Lower bounds from smaller clusters, for charges (+1, +3, −1, −3) of masses (2, 1, 1, 1) in a plane

Four point charges move in a continuous plane, with H = Σ pᵢ²/2mᵢ + Σᵢ<ⱼ qᵢqⱼ/rᵢⱼ and ħ = 1. Particles 1 to 4 have charges +1, +3, −1, −3 and masses 2, 1, 1, 1. E is the bottom of the spectrum, at zero total momentum. Labels such as 13 name groups of particles. Bound E by splitting H.

Bounds are rounded outwards (lower ones down, upper ones up). Gaps, and percentages of them, come from the printed numbers.

If H is split into pieces, E is at least the sum of their ground energies. An attraction −g/r with kinetic energy νk²/2, where the momentum k is conjugate to the separation, has the ground energy −2g²/ν. An isolated pair has ν = 1/mᵢ + 1/mⱼ:
attracting pairs | g | ν | energy alone
13 | 1 | 1.5 | −4/3
14 | 3 | 1.5 | −12
23 | 3 | 2 | −9
24 | 9 | 2 | −81

Drop the repulsions (12, 34) and divide each particle's kinetic energy equally among its attractions. Rounded down, the pairs get ν₁₃ = ν₁₄ = 0.75; ν₂₃ = ν₂₄ = 1, so E ≥ −2[1/0.75 + 9/0.75 + 9/1 + 81/1] ≥ −206.67. Better, particle 1 gives all to 14; 2 gives all to 24; 3 gives 0.25 to 13 and 0.75 to 23; 4 gives 0.13 to 14 and 0.87 to 24. Then ν₁₃ = 0.25; ν₁₄ = 0.63; ν₂₃ = 0.75; ν₂₄ = 1.87, and E ≥ −2[1/0.25 + 9/0.63 + 9/0.75 + 81/1.87] ≥ −147.21.

At zero total momentum p₁ can be eliminated, and any combination Σcₙpₙ with cⱼ − cᵢ = 1 (and c₁ = 0) is conjugate to the separation of i and j. A semidefinite program picks
k₁₃ = 0.348p₂ + p₃ + 0.325p₄, ν₁₃ = 0.459
k₁₄ = 0.831p₂ + 0.568p₃ + p₄, ν₁₄ = 1.043
k₂₃ = −0.279p₂ + 0.721p₃ − 0.166p₄, ν₂₃ = 1.312
k₂₄ = −0.564p₂ − 0.101p₃ + 0.436p₄, ν₂₄ = 1.951
To three decimals, Σνk² is 1.499p₂² + 1.497p₃² + 1.499p₄² + 0.999p₂·p₃ + 0.999p₂·p₄ + 0.997p₃·p₄, and twice the kinetic energy is 1.5p₂² + 1.5p₃² + 1.5p₄² + p₂·p₃ + p₂·p₄ + p₃·p₄. Unrounded, the latter minus the former is positive semidefinite. So E ≥ −2[1/0.459 + 9/1.043 + 9/1.312 + 81/1.951] ≥ −118.37.

A triple can also keep part of a repulsion. Each takes a positive part of the kinetic form, which fixes its three ν (rounded here, with their shares of the isolated values; the rest of each is spent in triples that lack that pair). Its energy is at least inf (hφ)/φ for its Hamiltonian h and any φ > 0 (Barta). Here log φ is a polynomial of 255 terms in compactified distances, and Bernstein expansions verify the infimum. With optimized shares:
134: potential −0.29/r₁₃ − 0.06/r₁₄ + 0.06/r₃₄, with ν₁₃ = 0.36986 (25%), ν₁₄ = 0.09264 (6.2%), ν₃₄ = 0.12218 (6.1%). Its pair 13 alone would have −0.455, and the triple is above −0.475.
234: potential −2.94/r₂₃ − 4.41/r₂₄ + 2.94/r₃₄, with ν₂₃ = 1.1949 (60%), ν₂₄ = 0.9804 (49%), ν₃₄ = 0.6078 (30%). Its pair 24 alone would have −39.67, and the triple is above −39.980.
123: potential −0.71/r₁₃ − 0.06/r₂₃ + 0.03/r₁₂, with ν₁₃ = 0.9373 (62%), ν₂₃ = 0.4204 (21%), ν₁₂ = 0.1105 (7.4%). Its pair 13 alone would have −1.076, and the triple is above −1.141.
124: potential −2.94/r₁₄ − 4.59/r₂₄ + 2.97/r₁₂, with ν₁₄ = 1.097 (73%), ν₂₄ = 1.020 (51%), ν₁₂ = 0.559 (37%). Its pair 24 alone would have −41.31, and the triple is above −41.678.
So E ≥ −0.475 − 39.980 − 1.141 − 41.678 ≥ −83.28.

From above, 200 correlated Gaussians give E ≤ −82.34, in ball arithmetic. Relative to that energy:
pieces | E ≥ | gap | seconds
pairs, equal shares | −206.67 | 151% | –
pairs, tuned shares | −147.21 | 79% | –
pairs, mixed momenta | −118.37 | 44% | 0.04
triples | −83.28 | 1.1% | 160
Thus −83.28 ≤ E ≤ −82.34, from the row for triples. Triples close 97% of the gap that pairs leave.

The rest is uncertified. The triples' own trial energies add up to −82.72, so up to about 60% of their gap comes from bounding them, and the rest from the splitting. With the repulsions dropped, the best triples would give about −116. In the Gaussian state the repulsion is 2.29 (12) and 2.14 (34), or 12% of the pairs' gap of 36.03. Each triple's mean in that state exceeds its bound. The last column is the loss, relative to |E|, of the best splitting without that triple and its copies.
triple | mean | excess, over all copies | loss without it
134 | −0.443 | 0.032 | under 0.5%
234 | −39.561 | 0.419 | 13%
123 | −1.071 | 0.070 | under 0.5%
124 | −41.273 | 0.405 | 19%

The relaxations' optimal ⟨1/r⟩, beside the Gaussian state's:
pairs | coupling | pairs' optimum | triples' optimum | Gaussians
12 | +3 | dropped | 2.1 | 0.763
13 | −1 | 8.71 | 3.1 | 2.68
14 | −3 | 11.5 | 2.5 | 0.804
23 | −3 | 9.15 | 2.2 | 0.739
24 | −9 | 18.5 | 18 | 18.0
34 | +3 | dropped | 1.8 | 0.714